Certified bond orders and spin densities of an acyclic C₁₂H₁₄ non-Kekulé diradical in the Hubbard model

The molecule is C₁₂H₁₄, with the SMILES [CH2]C(=C)C=CC(=C)C=CC([CH2])=C. Its 12 carbons, numbered in that order, have one π orbital each, and the 11 bonds are 1–2–3, 4–5–6–7, 8–9–10–11, 2–4, 6–8 and 10–12. The Hamiltonian is H = −t Σ hᵢⱼ + U Σ nᵢ↑nᵢ↓, where hᵢⱼ = Σσ (c†ᵢσ cⱼσ + h.c.) hops along a bond. Here t = 1 and U = 3, so energies are in units of t.

Consider the lowest state of this finite lattice model with 12 π electrons and total spin S = Sᶻ = 1, or the equal mixture if there are several. We bound its expectation values of 12 local operators X, such as h₄₅, Sᶻ₁, n₁↑n₁↓ and S₄·S₅. A bond's order is ⟨hᵢⱼ⟩/2.

Bounds are rounded outwards (lower ones down, upper ones up). Ratios and percentages come from the printed numbers.

The Hückel levels are ±2.084, ±1.848, ±1.572, ±0.765, ±0.432 and 0 (twice), so 12 free electrons leave an open shell, with two in the two orbitals at 0. A Lanczos vector of spin 1 over 627,264 determinants shows that the lowest triplet has ⟨H⟩ ≤ −7.3301, against −6.3858 for the best determinant found, a correlation energy of 0.9443. So that triplet's ⟨X⟩ lies between the least and greatest values over all moments that obey its ceiling on ⟨H⟩, make ⟨A†B⟩ a positive semidefinite matrix, and have ⟨A†Z⟩ = 0 for Z = Σnᵢ − 12 and the total Sᶻ − 1 and S⁺. They are also invariant under particle–hole conjugation and the eight permutations of the atoms that preserve H. A and B run over 1, cᵢσ, nᵢ, nᵢ↑nᵢ↓, cᵢ↑cᵢ↓ and the spins Sᵢ and the families below, together with adjoints, spin-rotated images and i ↔ j.

level | added | moments | ⟨H⟩ ≥ | room under the ceiling | room/correlation energy | seconds for all X
1 | nᵢ↓cᵢ↑ on the 12 atoms | 288 | −8.0894 | 0.7593 | 80% | 2.3
2 | Sᶻᵢcⱼ↑ + S⁻ᵢcⱼ↓ on the 11 bonds | 521 | −7.6162 | 0.2861 | 30% | 6.7
3 | Sᶻᵢcₖ↑ + S⁻ᵢcₖ↓ on the 13 pairs i, k two bonds apart; c†ⱼ↓cᵢ↑cᵢ↓ on the 11 bonds; nᵢcⱼ↑ on the 11 bonds | 1984 | −7.4155 | 0.0854 | 9.0% | 130
4 | stationarity conditions, ⟨[H, A†B]⟩ = 0, true of any eigenstate, for A and B of the form cᵢ↑ or nᵢ↓cᵢ↑ | 1984 | −7.4044 | 0.0743 | 7.9% | 160

Each end of each interval on ⟨X⟩ has its own verified certificate.

X | free electrons | level 1 | level 2 | level 3 | level 4 | symmetry-averaged trial state
h₁₂ | 1.291 | [0.57, 1.38] | [0.76, 1.29] | [0.916, 1.204] | [1.009, 1.129] | 1.093
h₂₄ | 0.809 | [0.09, 1.54] | [0.35, 1.29] | [0.512, 1.046] | [0.613, 0.895] | 0.731
h₄₅ | 1.664 | [0.33, 1.80] | [0.79, 1.68] | [1.090, 1.573] | [1.205, 1.473] | 1.384
h₅₆ | 0.852 | [0.15, 1.38] | [0.38, 1.23] | [0.549, 1.049] | [0.648, 0.942] | 0.758
h₆₇ | 1.588 | [−0.20, 1.92] | [0.43, 1.77] | [0.834, 1.593] | [0.996, 1.447] | 1.328
h₄₅ − h₂₄ | 0.855 | [−0.94, 1.47] | [−0.34, 1.18] | [0.133, 0.979] | [0.352, 0.828] | 0.653
Sᶻ₁ | 0.250 | [−0.13, 0.39] | [0.02, 0.38] | [0.164, 0.360] | [0.184, 0.337] | 0.304
Sᶻ₂ | 0.000 | [−0.29, 0.30] | [−0.26, 0.18] | [−0.202, 0.054] | [−0.137, −0.009] | −0.092
n₁↑n₁↓ | 0.187 | [0.011, 0.152] | [0.032, 0.124] | [0.0513, 0.1032] | [0.0684, 0.0833] | 0.0768
n₂↑n₂↓ | 0.250 | [0.05, 0.31] | [0.086, 0.220] | [0.1134, 0.1881] | [0.1443, 0.1603] | 0.1507
S₂·S₄ | −0.061 | [−0.67, 0.67] | [−0.42, 0.06] | [−0.260, −0.035] | [−0.214, −0.048] | −0.120
S₄·S₅ | −0.260 | [−0.70, 0.70] | [−0.59, −0.16] | [−0.517, −0.311] | [−0.477, −0.350] | −0.432

Level 1 proves that the interaction lowers ⟨n₁↑n₁↓⟩. Level 3 proves that bond 4–5 has a higher order than 2–4 and that the interaction lowers ⟨S₄·S₅⟩. Level 4 proves that the spin density on atom 2 is negative. Subtracting level 4's intervals of h₄₅ and h₂₄ would give [0.310, 0.860], 1.16 times as wide as bounding the difference itself. Stationarity narrows the intervals by 22% for Sᶻ₁ up to 79% for n₂↑n₂↓.

A worse trial state raises the ceiling. At level 3 the interval for h₂₄ then grows like this:

ceiling raised by | room | interval | width/√room
0 | 0.0854 | [0.512, 1.046] | 1.8
0.09 | 0.1754 | [0.396, 1.156] | 1.8
0.3 | 0.3854 | [0.215, 1.325] | 1.8
1 | 1.0854 | [−0.152, 1.638] | 1.7

From the first row to the third, the width goes as the room to the power 0.49, near the ½ expected if the least energy at fixed ⟨X⟩ is quadratic in ⟨X⟩.